The mixture A₂BC in a one-dimensional trap, with Gaussian forces

Two bosons A of mass 4, one particle B of mass 1 and one particle C of mass 4 move in ℝ, each with p²/2m + ½mx² (ħ = ω = 1). A pair at distance r has V = exp(−r²) for AA, V = −exp(−r²) for AB, V = exp(−r²) for AC and V = −2 exp(−r²) for BC. E is the ground-state energy.

Bounds, including those on the pairs' levels, are rounded outwards (lower ones down, upper ones up). The gap and percentages come from the printed numbers.

The total mass is 8 + 1 + 4 = 13. Post's identity makes H − 1/2 a sum of pair terms ½wp² + ½kr² + V, with k = mm′/13 and w = (m + m′)²/(13mm′). Bazley's projection certifies their levels.
pair | number | k | w | √(wk) | first order | level ≥
AA | 1 | 16/13 | 4/13 | 0.6154 | 0.3077 + 0.8165 | 1.0813
AB | 2 | 4/13 | 25/52 | 0.3846 | 0.1923 − 0.6667 | −0.5462
AC | 2 | 16/13 | 4/13 | 0.6154 | 0.3077 + 0.8165 | 1.0813
BC | 1 | 4/13 | 25/52 | 0.3846 | 0.1923 − 1.3333 | −1.3624
So E ≥ 0.5 + 1.0813 − 2 × 0.5462 + 2 × 1.0813 − 1.3624 = 1.2891.

The internal kinetic energy of A₂ can be reshared, since any normalized mix of pᵢ − P/N, pⱼ − P′/N′ and two species' relative momentum is conjugate to r, with P and P′ their total momenta. A share s from N bosons of total mass M gives like pairs w = 4s/M, and n unlike pairs √w = Σ√(s(N − 1)²/Mn) + √((M + M′)²/13MM′n). A gives 0.29 (was 8/13) to AA, 0.52 (was 1/13) to AB and 0.19 (was 4/13) to AC (0.41 s to optimize).
pair | w, rounded down | √(wk) | first order | level ≥
AA | 0.29 × 1/2 ≥ 0.14500 | 0.4224 | 0.2112 + 0.8628 | 1.0278
AB | [√(0.52 × 1/16) + √(81/208)]² ≥ 0.64692 | 0.4462 | 0.2231 − 0.6389 | −0.4854
AC | [√(0.19 × 1/16) + √(9/52)]² ≥ 0.27562 | 0.5824 | 0.2912 + 0.8239 | 1.0716
BC | 25/52 ≥ 0.48076 | 0.3846 | 0.1923 − 1.3333 | −1.3624
Now E ≥ 0.5 + 1.0278 − 2 × 0.4854 + 2 × 1.0716 − 1.3624 = 1.3378.

From above take exp(−½Σar²), with a = 0.76 for AA, 0.57 for AB, 0.81 for AC and 0.92 for BC. A pair has ⟨r²⟩ = (1/2)R and ⟨exp(−r²)⟩ = (1 + R)^(−1/2), where R is its resistance in a network of conductances a. Modes within A have stiffness 2 × 0.76 + 1 × 0.57 + 1 × 0.81 = 2.9. Energies are rounded up.
pair | R | (1/4)a(1/m + 1/m′) | (1/4)kR | ⟨V⟩ | all such pairs
AA | 2/2.9 ≈ 0.68966 | 0.0950 | 0.2123 | 0.7694 | 1.0767
AB | (1/2)/2.9 + 1/1.72677 ≈ 0.75153 | 0.1782 | 0.0579 | −0.7555 | −1.0388
AC | (1/2)/2.9 + 1/2.129 ≈ 0.6421 | 0.1013 | 0.1976 | 0.7804 | 2.1586
BC | 1/1.589 ≈ 0.6293 | 0.2875 | 0.0485 | −1.5668 | −1.2308
With the centre of mass, E ≤ 1.4657.

So 1.3378 ≤ E ≤ 1.4657. The gap 0.1279 is 2.4% of the trial state's Σ|⟨V⟩| = 5.41, and resharing closed 28% of Post's. Gaussians of the unrounded widths overshoot the reshared levels by totals of 0.0065 for AA, 0.0060 for AB, 0.0274 for AC and 0.0351 for BC, leaving 0.0529 for the trial state's extra kinetic energy and rounding. Attraction wins, as E is below the free 2.

Changing only AB gives:
V for AB | A's share to AB | Post | reshared | upper
exp(−r²) | 0.13 | 3.812 | 3.813 | 4.221
−0.5 exp(−r²) | 0.37 | 2.057 | 2.079 | 2.207
−2 exp(−r²) | 0.72 | −0.344 | −0.233 | −0.086